Positive kernels for the spin-3/2 chain with XX couplings 2/(r(r + 1))

Each site n ∈ ℤ has a spin Sₙ of length 3/2 (ħ = 1), and

H = Σₙ Σᵣ J(r) (SˣₙSˣₙ₊ᵣ + SʸₙSʸₙ₊ᵣ),

with J(r) = 2/(r(r + 1)) for every r ≥ 1. Bound the ground-state energy per site, e, with no cut-off on the range.

Bounds are rounded outwards (lower ones down, upper ones up), and each term of a lower bound is rounded down. Gaps and percentages come from the printed numbers.

For a block of ℓ adjacent spins with total spin T, let Q(ℓ) = (Tˣ)² + (Tʸ)² ≥ 0. Summed over positions, it holds each pair at distance r < ℓ with weight 2(ℓ − r), and each [(Sˣₙ)² + (Sʸₙ)²] with weight ℓ. Since J = 1, 1/3, 1/6, 1/10, 1/15, 1/21, … is convex, the numbers a(ℓ) = [J(ℓ − 1) − 2J(ℓ) + J(ℓ + 1)]/2 are positive: a(4) = 1/60, a(5) = 1/140, a(6) = 1/280, a(7) = 1/504, …. Per site, the sum of a(ℓ)Q(ℓ) over ℓ ≥ 4 is ½G(0) [(Sˣₙ)² + (Sʸₙ)²] + Σᵣ G(r) [SˣₙSˣₙ₊ᵣ + SʸₙSʸₙ₊ᵣ], where G equals J for r ≥ 3 and continues inwards along a straight line, G(2) = 7/30, G(1) = 3/10 and G(0) = 11/30. G is called a positive kernel because this operator is nonnegative. Odd blocks have half-integer spin and Q ≥ 1/2, so it is even at least (1/2)[a(5) + a(7) + …] ≥ 0.0053.

Taking that operator out of H leaves J − G = 7/10 at r = 1 and 1/10 at r = 2, and the self-energy −(11/60) [(Sˣₙ)² + (Sʸₙ)²]. This is the sum of the translates of

K = (7/20) (Sˣ₁Sˣ₂ + Sʸ₁Sʸ₂ + Sˣ₂Sˣ₃ + Sʸ₂Sʸ₃) + (1/10) (Sˣ₁Sˣ₃ + Sʸ₁Sʸ₃) − (11/180) [(Sˣ₁)² + (Sʸ₁)² + (Sˣ₂)² + (Sʸ₂)² + (Sˣ₃)² + (Sʸ₃)²],

and so at least K's lowest level per site. The sectors of K begin at −2.1203 for total Sᶻ = ±½ (12 states), −1.968 for ±3/2 (10), −1.629 for ±5/2 (6), −1.068 for ±7/2 (3) and −0.275 for ±9/2 (1). So e ≥ −2.1203 + 0.0053 = −2.115.

A matrix-product state of bond dimension 24, with blocks of over 49 spins bounded piecewise by Cauchy–Schwarz, gives e ≤ −1.926. It has ⟨Q(4)⟩ = 2.14, ⟨Q(5)⟩ = 4.18, ⟨Q(6)⟩ = 2.90, ⟨Q(7)⟩ = 4.81 and ⟨Q(12)⟩ = 5.06. Its Σ a(ℓ)[⟨Q(ℓ)⟩ − min Q(ℓ)] over 4 ≤ ℓ ≤ 49 is 0.10, which is 53% of the gap from −1.926 down to −2.115.

Using only blocks with ℓ ≥ 6 gives G(0), …, G(4) ≈ 0.1619, 0.1429, 0.1238, 0.1048, 0.0857, so J − G ≈ 0.8571, 0.2095, 0.0619, 0.0143. Sharing each remaining term unevenly among its copies on five spins gives

K = 0.2 (Sˣ₁Sˣ₂ + Sʸ₁Sʸ₂) + 0.22 (Sˣ₂Sˣ₃ + Sʸ₂Sʸ₃) + 0.2371 (Sˣ₃Sˣ₄ + Sʸ₃Sʸ₄) + 0.2 (Sˣ₄Sˣ₅ + Sʸ₄Sʸ₅) + 0.1 (Sˣ₁Sˣ₃ + Sʸ₁Sʸ₃) + 0.0095 (Sˣ₂Sˣ₄ + Sʸ₂Sʸ₄) + 0.1 (Sˣ₃Sˣ₅ + Sʸ₃Sʸ₅) + 0.03095 (Sˣ₁Sˣ₄ + Sʸ₁Sʸ₄) + 0.03095 (Sˣ₂Sˣ₅ + Sʸ₂Sʸ₅) + 0.0143 (Sˣ₁Sˣ₅ + Sʸ₁Sʸ₅) + 0.04 [(Sˣ₁)² + (Sʸ₁)²] − 0.1 [(Sˣ₂)² + (Sʸ₂)²] + 0.039 [(Sˣ₃)² + (Sʸ₃)²] − 0.1 [(Sˣ₄)² + (Sʸ₄)²] + 0.04 [(Sˣ₅)² + (Sʸ₅)²].

The lowest sectors of K begin at −1.99761 for total Sᶻ = ±½, −1.978 for ±3/2, −1.921 for ±5/2 and −1.790 for ±7/2. So e ≥ −1.9977 + 0.0018 (odd blocks) − 0.0005 (rounding of the couplings) = −1.9964.

Below, couplings that fit in a cluster are bounded by minimizing over density matrices with equal left and right marginals. The longer ones are each set to their least value, about −2.803 J(r), or absorbed in a kernel that equals J at those distances. It is the straight line, or an optimized one that may hold any squares of weighted sums of 25 adjacent spins and reweight the odd blocks. A gap is the distance to −1.926 as a fraction of |e| ≈ 1.926.

spins | ΣJ beyond the cluster | bond by bond | gap | straight line | gap | optimized | gap | its time
3 | 0.67 | −3.678 | 91% | −2.094 | 8.7% | −2.049 | 6.4% | 0.2 s
4 | 0.50 | −3.555 | 85% | −2.050 | 6.4% | −2.023 | 5.0% | 0.5 s
5 | 0.40 | −3.016 | 57% | −1.995 | 3.6% | −1.977 | 2.6% | 21 s

Altogether −1.977 ≤ e ≤ −1.926. The lower bound comes from the table's optimized entry for five spins, by a separate certificate that is not printed. On five spins the optimized kernel leaves a gap of 0.051, 21 times smaller than the 1.090 from bounding far bonds one by one. The kernels there, and the uncertified means of SˣₙSˣₙ₊ᵣ + SʸₙSʸₙ₊ᵣ, are:

r | J | straight-line G | optimized G | mean with the optimized G | in the trial state
0 | – | 0.162 | 0.110 | – | –
1 | 1.0 | 0.143 | 0.089 | −2.445 | −2.396
2 | 0.33 | 0.124 | 0.074 | 2.134 | 2.003
3 | 0.17 | 0.105 | 0.067 | −2.121 | −1.850
4 | 0.10 | 0.086 | 0.066 | 2.312 | 1.736